The spectral gap from a supersymmetric partner

(a) On the line let W = x³ + 2 and H₋ = −d²/dx² + W² − W′. Its gap Δ is the slowest relaxation rate of the diffusion dX = −2W(X)dt + √2·dB. Bound Δ.
(b) As in (a), with W = 3x³ + 2.

Bounds are rounded outwards (lower ones down, upper ones up). Percentages come from the rounded numbers as printed.

(a) With Q = d/dx + W, H₋ = Q†Q annihilates the normalizable exp(−∫W). QQ† has the same spectrum without that zero, so Δ is the lowest level of H = QQ† = −d²/dx² + V, with V = W² + W′. Here V = x⁶ + 4x³ + 3x² + 4.

The Bakry–Émery bound Δ ≥ inf 2W′ says nothing, as 2W′ = 6x² gets down to 0.

For real w(x), integrating ‖ψ′ + wψ‖² by parts gives H = A†A + U, with A = d/dx + w and U = V + w′ − w². As A†A ≥ 0, Δ ≥ inf U, and a number lies under U if the difference can be written with no negative term.

With w = bx + a, U = x⁶ + 4x³ + (3 − b²)x² − 2abx − a² + b + 4, and inf U is largest near a = 0.547 and b = 1.16. For w = x + 1/2,
  w′ = 1 and w² = x² + x + 1/4
  U = x⁶ + 4x³ + 2x² − x + 19/4
  U − 503/108 = x⁶ + 4x³ + 2x² − x + 5/54 = (x − 1/6)²[(x + 13/12)²[(x − 11/12)² + 83947/42120] + (256/5265)(x + 247/768)²] + (1/144)(x − 1/9)² ≥ 0
so Δ ≥ 503/108 > 4.65.

No orthogonality is needed for an upper bound on the partner. Take ψ = φ = e^(−(x + 1/4)²), so that ψ′/φ = −2x − 1/2. Averaging over the normalized φ², x is Gaussian with mean −1/4 and variance 1/4, so ⟨x⟩ = −1/4, ⟨x²⟩ = 5/16, ⟨x³⟩ = −13/64 and ⟨x⁶⟩ = 1741/4096. Then
  kinetic = ⟨4x² + 2x + 1/4⟩ = 5/4 − 1/2 + 1/4 = 1
  potential = ⟨x⁶ + 4x³ + 3x² + 4⟩ = 1741/4096 − 13/16 + 15/16 + 4 = 18637/4096
and Δ ≤ 1 + 18637/4096 = 22733/4096 < 5.56.

So 4.65 ≤ Δ ≤ 5.56, a gap of 17% of Δ itself. Numerically (uncertified) Δ ≈ 5.445. On the same scale the lower bound misses it by 15%, and the upper by 2.1%.

(b) Here V = 9x⁶ + 12x³ + 9x² + 4.

The Bakry–Émery bound Δ ≥ inf 2W′ says nothing, as 2W′ = 18x² gets down to 0.

With w = ax, U = 9x⁶ + 12x³ + (9 − a²)x² + a + 4, and inf U is largest near a = 1.66. For w = 3x/2,
  w′ = 3/2 and w² = 9x²/4
  U = 9x⁶ + 12x³ + 27x²/4 + 11/2
  U − 11/2 = 9x⁶ + 12x³ + 27x²/4 = x²(x + 2/3)²[9(x − 2/3)² + 7] + x²(x + 4/3)² + x²/12 ≥ 0
so Δ ≥ 11/2 = 5.5.

With w = kx² + bx + a, U = 9x⁶ − k²x⁴ + (12 − 2bk)x³ + (−2ak − b² + 9)x² + (2k − 2ab)x − a² + b + 4, and inf U is largest near a = 0.536, b = 2.62 and k = 0.553. For w = x²/2 + 5x/2 + 1/2,
  w′ = x + 5/2 and w² = x⁴/4 + 5x³/2 + 27x²/4 + 5x/2 + 1/4
  U = 9x⁶ − x⁴/4 + 19x³/2 + 9x²/4 − 3x/2 + 25/4
  U − 97/16 = (x − 1/6)²[(x + 3/4)²[9(x − 7/12)² + 1/8] + 8(x + 257/384)² + 2389/55296] + (19/1728)(x + 11/6)² ≥ 0
so Δ ≥ 97/16 > 6.06.

Take ψ = φ = e^(−5(x + 1/6)²/3), so that ψ′/φ = −10x/3 − 5/9. Averaging over the normalized φ², x is Gaussian with mean −1/6 and variance 3/20, so ⟨x⟩ = −1/6, ⟨x²⟩ = 8/45, ⟨x³⟩ = −43/540 and ⟨x⁶⟩ = 5869/72900. Then
  kinetic = ⟨100x²/9 + 100x/27 + 25/81⟩ = 160/81 − 50/81 + 25/81 = 5/3
  potential = ⟨9x⁶ + 12x³ + 9x² + 4⟩ = 5869/8100 − 43/45 + 8/5 + 4 = 43489/8100
and Δ ≤ 5/3 + 43489/8100 = 56989/8100 < 7.04.

So 6.06 ≤ Δ ≤ 7.04, a gap of 14% of Δ itself. Numerically (uncertified) Δ ≈ 6.922. On the same scale the lower bounds 5.50 and 6.06 miss it by 21% and 12%, and the upper by 1.7%.